He⁺ in a harmonic well and in an electric field of 0.2, m = 1: a two-sided bound from Temple's inequality, and the terms that raise the lower bound

An electron moves at distance r from a nucleus of charge 2 fixed at the origin. A harmonic trap centred on the origin has frequency 0.4 along z and 0 across. An electric field of 0.2 is parallel to z. E is the lowest level with angular momentum 1 about the z axis. In atomic units
  H = −∇²/2 + V, with V = −2/r + z/5 + 2z²/25.
The task is to bound E from both sides, without a basis set. Proved bounds are rounded outwards at each step, starting from unrounded values. The window and the final percentages come from the printed energies, and a number after “at most” is rounded up.

The configurations are |z| ≤ r. The lowest state is unique and has no nodes beyond those that its symmetry forces, so it is χ times a function of r and z, where χ = x + iy. As ∇²χ = 0, ∇²(χf) = χΔf, where Δf = ∇²f + 2∇χ·∇f/χ. Then
  |∇r|² = 1, |∇z|² = 1, ∇r·∇z = z/r, Δr = 4/r, Δz = 0.

Let E₁ be the next level among states of this form, or the start of their continuum if there is none. On these states (H − E)(H − E₁) ≥ 0, as no level lies between. For a trial state with mean ⟨H⟩ < E₁ and variance σ² = ⟨H²⟩ − ⟨H⟩², that gives
  ⟨H⟩ − σ²/(E₁ − ⟨H⟩) ≤ E ≤ ⟨H⟩ (Temple's inequality).
E₁ may be replaced by a proved lower bound that is still above ⟨H⟩, but not by a variational estimate, which is too high. So first bound E₁ from below.

Share the kinetic energy between K = −κ∇²/2 − 2/r and L = −η²∇²/2 + z/5 + 2z²/25, with κ + η² = 1.
Take K first. This is hydrogen-like, with levels −2/(κn²), and among all states with this angular momentum about the axis there is one with n = 2 below those with n = 3. So its two lowest levels are at least K₀ = −1/(2κ) and K₁ = −2/(9κ).
Now take L. This is an oscillator with frequencies 0 across the axis and 0.4η along it, whose potential is lowest at −0.125. Motion across the axis is free, so the spectrum is continuous from its lowest point. So its two lowest levels are at least L₀ = 0.2η − 0.125 and L₁ = 0.2η − 0.125.
By Weyl's inequality, E₁ is at least K₁ + L₀ and at least K₀ + L₁. Scan η from 0 to 0.95 in steps of 0.05. Some of the results, including the best, are:
  η | K₁ + L₀ | K₀ + L₁
  0 | −0.348 | −0.625
  0.3 | −0.310 | −0.615
  0.6 | −0.353 | −0.787
  0.9 | −1.115 | −2.577
  0.35 | −0.309 | −0.625
The best is η = 0.35, which proves E₁ ≥ −0.309.

Another way is to use 1/r ≤ 1/ρ, where ρ is the distance from the axis. The motions along and across the axis then separate. Across it, there is a two-dimensional hydrogen-like atom, with levels −2/n², and with this angular momentum the lowest two have n = 3/2 and 5/2, and are −8/9 and −8/25. Along it, there is an oscillator of frequency 0.4, whose two lowest levels of this symmetry are 0.075 and 0.475. Exciting one or the other gives at least −0.245 or −0.414, which proves E₁ ≥ −0.414.

The better of these is E₁ ≥ −0.309. Now take ψ = χP exp(−S). For any function g,
  H(χg exp(−S)) = χ(Wg + ∇S·∇g − Δg/2) exp(−S), with W = V + ΔS/2 − |∇S|²/2.
The variance is the mean square of Hψ/ψ − ⟨H⟩, the deviation of the local energy. Each round shows how much of it lies in a few regions, but chooses its term by scanning a fixed list of 16 terms for P and 3 for S, with S limited to three terms in all. A constant in a denominator is tried at two values, and the better is used. Terms are ranked by the lower bound that they give. The best term, one of the next four, the one with the lowest ⟨H⟩ and a few drawn at random are shortlisted and optimized more thoroughly, and the best of them is kept. A large variational calculation, which is no part of the proof, is done first to set the regions and the constants, to measure gains and to judge when to stop.
The tables below are only computed. Those of the shortlists use unrounded values, and leave out near-ties with the best. For each state that is kept, P is optimized again after S is rounded, and ⟨H⟩ and σ² are enclosed by quadrature with rigorous error bounds.

Start with S = 1.2r and P = 1. The local energy is
  W = 0.4/r − 0.72 + 0.2z + 0.08z²,
so its mean and variance follow from those of its terms, which are shown rounded:
  term | mean | covariances with the terms so far
  1/r | 0.600000 | 0.1200
  z | 0.00000 | 0.0000, 1.042
  z² | 1.04167 | −0.2083, 0.000, 3.255
Then ⟨H⟩ ≈ −0.39667 and σ² ≤ 0.0684. Temple's correction is at most 0.0684/0.0876 ≤ 0.781, which proves −1.178 ≤ E ≤ −0.3966.

Round 1. Of four regions, which may overlap, those with the most variance are:
  region | probability | share of σ² | mean deviation there
  r < 1.2 | 16% | 15% | 0.16
  r > 4 | 4% | 19% | 0.11
  z > 0.6 | 26% | 54% | 0.27
With S = αr, some shortlisted terms for P have these values of ∇S·∇g − Δg/2:
  g = rz: 2αz − 3z/r
  g = z/(5 + r): αz/(r(5 + r)) + 3z/(r(5 + r)²) − αz/(5 + r)² − z/(5 + r)³
  g = 1/(3 + r + z): 2/(r(3 + r + z)²) − α/(3 + r + z)² − αz/(r(3 + r + z)²) − 2/(3 + r + z)³ − 2z/(r(3 + r + z)³)
  g = 1/(5 + r − z): 2/(r(5 + r − z)²) − α/(5 + r − z)² + αz/(r(5 + r − z)²) − 2/(5 + r − z)³ + 2z/(r(5 + r − z)³)
  g = z: αz/r
With all the parameters optimized again for each shortlisted term:
  term | its coefficient | ⟨H⟩ | σ² | lower bound
  rz in P | −0.051 | −0.4432 | 0.0338 | −0.695
  z/(5 + r) in P | −2.1 | −0.4637 | 0.0154 | −0.563
  1/(3 + r + z) in P | −19 | −0.4436 | 0.0437 | −0.769
  1/(5 + r − z) in P | −3.6 | −0.4417 | 0.0302 | −0.670
  z in P | −0.25 | −0.4631 | 0.0142 | −0.555
Keep z in P, although z/(5 + r) in P gives a lower ⟨H⟩. Rounded, S = 1.1r and P = 1 − 0.25z.
Then ⟨H⟩ ≈ −0.46312 and σ² ≤ 0.0142. Temple's correction is at most 0.0142/0.154 ≤ 0.0923, which proves −0.5555 ≤ E ≤ −0.4631.

Round 2. Of four regions, which may overlap, those with the most variance are:
  region | probability | share of σ² | mean deviation there
  r > 4 | 7% | 51% | 0.07
  z < −2 | 10% | 42% | 0.11
  z > 0.6 | 12% | 18% | 0.08
With S = αr, some shortlisted terms for P have these values of ∇S·∇g − Δg/2:
  g = r²z: 3αrz − 7z
  g = z⁴: 4αz⁴/r − 6z²
With all the parameters optimized again for each shortlisted term:
  term | its coefficient | ⟨H⟩ | σ² | lower bound
  r²z in P | 0.0029 | −0.46531 | 0.0117 | −0.5401
  z² in S | 0.057 | −0.47270 | 0.00301 | −0.4911
  r² in S | 0.044 | −0.46405 | 0.00727 | −0.5109
  z⁴ in P | no gain (meaning under about 1% of what is left to gain)
Keep z² in S. Rounded, S = r + 0.06z² and P = 1 − 0.27z.
Then ⟨H⟩ ≈ −0.47252 and σ² ≤ 0.00306. Temple's correction is at most 0.00306/0.163 ≤ 0.0188, which proves −0.4914 ≤ E ≤ −0.4725.

Round 3. Of four regions, which may overlap, those with the most variance are:
  region | probability | share of σ² | mean deviation there
  r > 4 | 8% | 27% | 0.005
  z < −2 | 7% | 14% | −0.043
  z > 0.6 | 11% | 39% | 0.03
With S = αr + βz², some shortlisted terms for P have these values of ∇S·∇g − Δg/2:
  g = z²/(1 + r): −1/(1 + r) + 2αz²/(r(1 + r)) + 4βz²/(1 + r) + 4z²/(r(1 + r)²) − αz²/(1 + r)² − 2βz⁴/(r(1 + r)²) − z²/(1 + r)³
  g = z³/r: −3z/r + 4z³/r³ + 2αz³/r² + 6βz³/r − 2βz⁵/r³
  g = 1/(5 + r): 2/(r(5 + r)²) − α/(5 + r)² − 2βz²/(r(5 + r)²) − 1/(5 + r)³
With all the parameters optimized again for each shortlisted term:
  term | its coefficient | ⟨H⟩ | σ² | lower bound
  1/(2 + r − z) in P | 0.43 | −0.47301 | 0.00245 | −0.4880
  z²/(1 + r) in P | 0.12 | −0.47437 | 0.00169 | −0.4846
  z³/r in P | 0.021 | −0.47385 | 0.00232 | −0.4879
  1/(5 + r) in P | no gain
Keep z²/(1 + r) in P. Rounded, S = 0.99r + 0.07z² and P = 1 − 0.32z + 0.11z²/(1 + r).
Then ⟨H⟩ ≈ −0.47445 and σ² ≤ 0.00170. Temple's correction is at most 0.00170/0.165 ≤ 0.0104, which proves −0.4849 ≤ E ≤ −0.4744.

Round 4. Of four regions, which may overlap, those with the most variance are:
  region | probability | share of σ² | mean deviation there
  r < 1.2 | 10% | 35% | −0.005
  r > 4 | 9% | 24% | 0.007
  z > 0.6 | 10% | 29% | 0.012
With S = αr + βz², some shortlisted terms for P have these values of ∇S·∇g − Δg/2:
  g = z/(1 + r): αz/(r(1 + r)) + 2βz/(1 + r) + 3z/(r(1 + r)²) − αz/(1 + r)² − 2βz³/(r(1 + r)²) − z/(1 + r)³
  g = r: −2/r + α + 2βz²/r
With all the parameters optimized again for each shortlisted term:
  term | its coefficient | ⟨H⟩ | σ² | lower bound
  z in S | 0.44 | −0.47439 | 0.00157 | −0.4839
  z/(1 + r) in P | 0.26 | −0.47500 | 6.80×10⁻⁴ | −0.4791
  1/(5 + r − z) in P | 4.2 | −0.47492 | 7.83×10⁻⁴ | −0.4796
  r in P | −0.060 | −0.47477 | 0.00108 | −0.4813
Keep z/(1 + r) in P. Rounded, S = r + 0.08z² and P = 1 − 0.4z + 0.16z²/(1 + r) + 0.26z/(1 + r).
Then ⟨H⟩ ≈ −0.474990 and σ² ≤ 6.93×10⁻⁴. Temple's correction is at most 6.93×10⁻⁴/0.165 ≤ 0.00420, which proves −0.47919 ≤ E ≤ −0.47498.

Round 5. Of four regions, which may overlap, those with the most variance are:
  region | probability | share of σ² | mean deviation there
  r > 4 | 9% | 30% | −0.003
  z < −2 | 7% | 25% | −0.034
  z > 0.6 | 10% | 27% | 0.022
With S = αr + βz², some shortlisted terms for P have these values of ∇S·∇g − Δg/2:
  g = z³: −3z + 3αz³/r + 6βz³
With all the parameters optimized again for each shortlisted term:
  term | its coefficient | ⟨H⟩ | σ² | lower bound
  1/(5 + r) in P | 2.1 | −0.475077 | 6.23×10⁻⁴ | −0.47882
  r² in S | no gain
  z³ in P | 0.0050 | −0.475227 | 4.63×10⁻⁴ | −0.47801
  z in S | 0.33 | −0.475344 | 3.23×10⁻⁴ | −0.47729
Keep z in S. Rounded, S = r + 0.12z² + 0.32z and P = 1 − 0.1z + 0.13z²/(1 + r) + 0.3z/(1 + r).
Then ⟨H⟩ ≈ −0.475314 and σ² ≤ 3.35×10⁻⁴. Temple's correction is at most 3.35×10⁻⁴/0.166 ≤ 0.00202, which proves −0.47734 ≤ E ≤ −0.47531.

Round 6. Of four regions, which may overlap, those with the most variance are:
  region | probability | share of σ² | mean deviation there
  r < 1.2 | 10% | 24% | −0.003
  r > 4 | 9% | 32% | 0.003
  z > 0.6 | 10% | 47% | 0.006
With S = αr + βz² + γz, some shortlisted terms for P have these values of ∇S·∇g − Δg/2:
  g = rz: −3z/r + 2αz + γr + γz²/r + 2βrz + 2βz³/r
  g = z/(5 + r): αz/(r(5 + r)) + γ/(5 + r) + 2βz/(5 + r) + 3z/(r(5 + r)²) − αz/(5 + r)² − γz²/(r(5 + r)²) − 2βz³/(r(5 + r)²) − z/(5 + r)³
  g = r³: −9r + 3αr² + 3γrz + 6βrz²
With all the parameters optimized again for each shortlisted term:
  term | its coefficient | ⟨H⟩ | σ² | lower bound
  rz in P | −0.030 | −0.475392 | 1.46×10⁻⁴ | −0.47627
  z/(5 + r) in P | 2.7 | −0.475439 | 9.64×10⁻⁵ | −0.47602
  1/(5 + r − z) in P | 3.4 | −0.475232 | 2.56×10⁻⁴ | −0.47677
  r³ in P | −0.00072 | −0.475295 | 3.02×10⁻⁴ | −0.47711
Keep z/(5 + r) in P. Rounded, S = 1.002r + 0.12z² + 0.27z and P = 1 − 0.415z + 0.14z²/(1 + r) − 0.055z/(1 + r) + 2.67z/(5 + r).
Then ⟨H⟩ ≈ −0.4754376 and σ² ≤ 9.80×10⁻⁵. Temple's correction is at most 9.80×10⁻⁵/0.166 ≤ 5.91×10⁻⁴, which proves −0.476029 ≤ E ≤ −0.475437.
Only six rounds were planned, so stop here.

The window is 5.9×10⁻⁴ wide. The large variational calculation gives E ≈ −0.475526 and E₁ ≤ −0.171 (computed). So 85% of the window lies below E, and a better bound on E₁ could cut Temple's correction by at most 46%.